13 repelling beads joined by 21 springs

Classical beads a to m move in three dimensions. Each of the springs ab, ai, al, am, bc, cd, ck, cm, de, dj, dl, ef, fg, fj, fm, gh, gk, gl, hi, ij, ik has the energy r²/2, and each of the 78 pairs of beads adds −ln r, r being their distance. Springs can cross. Enclose the lowest energy E₀.

Bounds are rounded outwards (lower ones down, upper ones up), the best c down, and energies in other dimensions up. Unless stated otherwise, gaps come from the printed bounds.

For any w > 0, −ln r ≥ m(w) − wr²/2 with m = (1 + ln w)/2, and equality at w = 1/r². Giving each pair a weight w leaves Σ m(w) plus a quadratic form in the positions, with the matrix Ω = L − L(w), where L is the springs' graph Laplacian and L(w) that of the weights. So Ω ⪰ 0 proves E₀ ≥ Σ m(w).

Equal weights. The degrees are 4, 2, 4, 4, 2, 4, 4, 2, 4, 3, 3, 3, 3, and det(λ − L) = λ(λ² − 8λ + 13)²(λ⁴ − 13λ³ + 57λ² − 100λ + 58)². Its lowest nonzero root, 1.1759, must cover the eigenvalue 13w of L(w), so w = 0.09045 (rounded down) and E₀ ≥ −54.72.

Paths. There are 21, 45, 12 pairs at graph distances D = 1, 2, 3. Try w = c/D². By Cauchy–Schwarz a pair's r² is at most D times the sum of r² along a shortest path, so it loads each spring there by c/D, shared equally among such paths. The loads, divided by c, are
ai cd fg: 1 + 6/2 + 2/3 = 4.6667
ck fm ij: 1 + 5/2 + 2/3 = 4.1667
al dl gl: 1 + 5/2 + 1/3 = 3.8333
am dj gk: 1 + 4/2 + (3/2)/3 = 3.5
ab bc de ef gh hi: 1 + 3/2 + (5/2)/3 = 3.3333
cm fj ik: 1 + 4/2 + (1/2)/3 = 3.1667
Loads up to 1 keep Ω ⪰ 0, so c ≈ 0.2143. The unrounded c gives m ≈ −0.2702, −0.9634, −1.3688 and E₀ ≥ −65.46. Testing Ω directly allows c = 0.3475, for −46.60.

Free weights. E is convex in the Gram matrix of the beads, so its minimum in 12 dimensions is easy to find, and its unrounded distances give the best w, here rounded down.
pairs | D | r | w | m | r in 3D
ab de gh | 1 | 1.843 | 0.294 | −0.1121 | 1.82–1.89
ai cd fg | 1 | 2.345 | 0.181 | −0.3546 | 2.25–2.60
al dl gl | 1 | 1.898 | 0.277 | −0.1419 | 1.62–2.22
am dj gk | 1 | 1.767 | 0.32 | −0.0697 | 1.64–2.11
bc ef hi | 1 | 1.795 | 0.31 | −0.0856 | 1.70–1.76
ck fm ij | 1 | 2.267 | 0.194 | −0.3199 | 2.23–2.47
cm fj ik | 1 | 1.421 | 0.495 | 0.1484 | 1.06–1.43
ac df gi | 2 | 1.576 | 0.402 | 0.0443 | 1.26–1.60
ad ag dg | 2 | 2.816 | 0.126 | −0.5357 | 2.68–2.88
af cg di | 2 | 3.193 | 0.098 | −0.6614 | 3.17–3.42
ah bd eg | 2 | 3.865 | 0.0669 | −0.8523 | 3.90–3.97
aj dk gm | 2 | 3.151 | 0.1 | −0.6513 | 3.02–3.44
ak dm gj | 2 | 2.206 | 0.205 | −0.2924 | 1.77–2.11
bi ce fh | 2 | 3.898 | 0.0658 | −0.8606 | 3.95–4.07
bk em hj | 2 | 3.318 | 0.0908 | −0.6995 | 3.13–3.33
bl el hl | 2 | 3.404 | 0.0862 | −0.7255 | 3.34–3.47
bm ej hk | 2 | 2.528 | 0.156 | −0.4289 | 2.45–2.72
cf ci fi | 2 | 2.967 | 0.113 | −0.5902 | 3.05–3.19
cj fk im | 2 | 3.111 | 0.103 | −0.6365 | 3.15–3.41
cl fl il | 2 | 2.395 | 0.174 | −0.3743 | 1.95–2.54
jk jm km | 2 | 2.826 | 0.125 | −0.5397 | 2.64–3.06
jl kl lm | 2 | 2.428 | 0.169 | −0.3889 | 1.81–2.54
ae bg dh | 3 | 4.433 | 0.0508 | −0.9899 | 4.48–4.54
be bh eh | 3 | 5.456 | 0.0335 | −1.1981 | 5.56–5.60
bf ch ei | 3 | 4.539 | 0.0485 | −1.0131 | 4.61–4.74
bj ek hm | 3 | 4.596 | 0.0473 | −1.0256 | 4.72–4.84
Ω has the diagonal 1.753, 0.717, 1.703, 1.753, 0.717, 1.703, 1.753, 0.717, 1.703, 0.87, 0.87, 0.881, 0.87, and exact elimination finds only the positive pivots 1.75, 0.432, 0.966, 1.20, 0.355, 0.835, 0.819, 0.01, 0.02, 0.005, 0.005, 0.004. So E₀ ≥ −40.07. Weights of 14 digits (0.01 s) give −39.99, and with the best of 150 descents in 3D,
−39.99 ≤ E₀ ≤ −39.41.

Relative to the spring energy, which the virial theorem fixes at 39, the gap is 39% with equal weights, 67% with paths, 18% with the best c and 1.5% with free weights. The relaxed optimum spans 5 dimensions (numerically), with Σx² = 25.3, 25.3, 3.15, 1.92, 1.92 along its principal axes. The trial has Σx² = 27.8, 26.8, 4.69. Of the gap, from unrounded values, 8.2% is the quadratic form Ω, and the tangents lose 91.8%, led by the rows of jl (13.2%), cm (12.7%) and al (11.5%). The best energies found in 1D (−19.06) and in 2D (−38.22) obey the same bound.